Consistent marginals for the spin-(½, 1, 1) Heisenberg twisted AB₂ chain

Each cell n ∈ ℤ has spins aₙ, bₙ and cₙ of lengths ½, 1 and 1 (ħ = 1), and

H = Σₙ [−aₙ·bₙ − cₙ·aₙ₊₁ + 0.5 (aₙ·cₙ + bₙ·aₙ₊₁)].

Bound the ground-state energy per cell, e, by requiring a cluster's density matrix to look translation invariant.

Gaps and percentages come from the printed, rounded numbers, unless stated otherwise.

On the consecutive sites b₁, c₁, a₂, b₂, c₂, a₃, b₃ (written b₁…b₃), sharing each term equally among its copies gives

K = −(1/2) (a₂·b₂ + a₃·b₃ + c₁·a₂ + c₂·a₃) + (1/2) a₂·c₂ + (1/4) (b₁·a₂ + b₂·a₃),

whose translates add up to H. The lowest sectors of K begin at −1.604 for total spin 0 (21 multiplets), −1.7036 for 1 (51) and −1.637 for 2 (55). So e ≥ −1.7036 (bounds are verified and rounded outwards). Averaged over translations, the true state has the same reduced density matrix (marginal) on b₁…b₂ and b₂…b₃, and minimizing ⟨K⟩ under that condition raises the bound to −1.6794. To see what matters, each row below requires one more operator to have the same mean on all its copies in the cluster. Each was picked for its gain and simplicity, from up to 13 tried at that step.

operator | copies' means in the previous optimal density matrix | e ≥ | part of the full gain so far | lost if only this row is dropped (from unrounded values)
bₙ·aₙ₊₁ | −0.63, −0.78 | −1.6935 | 42% | 77%
cₙ·bₙ₊₁ | 0.994, 0.943 | −1.6894 | 59% | 37%
aₙ·bₙ | 0.474, 0.496 | −1.6857 | 74% | 28%
bₙ·bₙ₊₁ | −1.30, −1.14 | −1.6827 | 86% | 14%
cₙ·aₙ₊₁ | 0.487, 0.495 | −1.6814 | 92% | 10%
bₙ·cₙ | −1.42, −1.30 | −1.6795 | 99.6% | 8%

The multipliers of these conditions add terms that cancel between translates. Rounded, they give the certificate

K′ = −1.16 a₂·b₂ + 0.16 a₃·b₃ − 0.76 c₁·a₂ − 0.24 c₂·a₃ + 0.5 a₂·c₂ + 0.46 b₁·a₂ + 0.04 b₂·a₃ + 0.21 c₁·b₂ − 0.21 c₂·b₃ − 0.03 b₁·b₂ + 0.03 b₂·b₃ − 0.03 b₁·c₁ + 0.03 b₂·c₂.

The lowest sectors of K′ begin at −1.677 for total spin 0, −1.68032 for 1 and −1.677 for 2. So e ≥ −1.6804. The last row's −1.6795 uses the multipliers before rounding, and the full −1.6794 uses all the conditions, in separate certificates.

Matrix-product states of bond dimension χ give e ≤ −1.573 (χ = 2), −1.629 (χ = 4), −1.637 (χ = 8) and −1.641 (χ = 16 to 32). The best product state found has −1.500, so the correlation energy is about 0.141. The table's three lower bounds impose no condition, equal means for the terms of H, and equal marginals. The gap from the third to −1.641 is given relative to the correlation energy.

best cluster tried of each length | states | no condition | terms of H | marginals | gap | time
a₁…a₂ | 36 | −1.88601 | −1.88601 | −1.88601 | 174% | 0.5 s
b₁…c₂ | 162 | −1.717 | −1.717 | −1.717 | 54% | 0.1 s
a₁…c₂ | 324 | −1.737 | −1.717 | −1.717 | 54% | 0.2 s
b₁…b₃ | 972 | −1.7036 | −1.693 | −1.6794 | 27% | 0.3 s
a₁…b₃ | 1944 | −1.715 | −1.6814 | −1.672 | 22% | 0.9 s
c₁…b₄ | 5832 | −1.694 | −1.674 | −1.661 | 14% | 8 s

Hence −1.661 ≤ e ≤ −1.641. The lower bound comes from the marginals on c₁…b₄, by a separate certificate that is not printed. On c₁…b₄, operators outside H close 39% of the gap left at −1.674.

uncertified mean | optimum on 7 spins | on 9 | trial state
aₙ·bₙ | 0.487 | 0.483 | 0.480
cₙ·aₙ₊₁ | 0.489 | 0.483 | 0.480
aₙ·cₙ | −0.700 | −0.695 | −0.681
bₙ·aₙ₊₁ | −0.707 | −0.695 | −0.681
cₙ·bₙ₊₁ | 0.976 | 0.941 | 0.929
bₙ·bₙ₊₁ | −1.211 | −1.160 | −1.101
bₙ·cₙ | −1.328 | −1.314 | −1.285

The optimum has entropy 1.67 bits on b₁…b₃ but 2.61 on b₁…b₂, a drop that no translation-invariant state can have. On c₁…b₄ the drop is 0.45 bits.

With coefficient g on O = aₙ·cₙ + bₙ·aₙ₊₁, equal marginals within a₁…b₃ and freshly optimized trial states with χ ≤ 16 give:

g | e ≥ | e ≤ | product state | gap | ⟨O⟩ at the optimum | in the trial state
0.25 | −1.327 | −1.308 | −1.250 | 33% | −1.352 | −1.294
0.5 | −1.672 | −1.641 | −1.500 | 22% | −1.402 | −1.361
0.75 | −2.027 | −1.986 | −1.750 | 17% | −1.430 | −1.399
1 | −2.387 | −2.339 | −2.000 | 14% | −1.448 | −1.422
1.5 | −3.116 | −3.058 | −2.500 | 10% | −1.467 | −1.450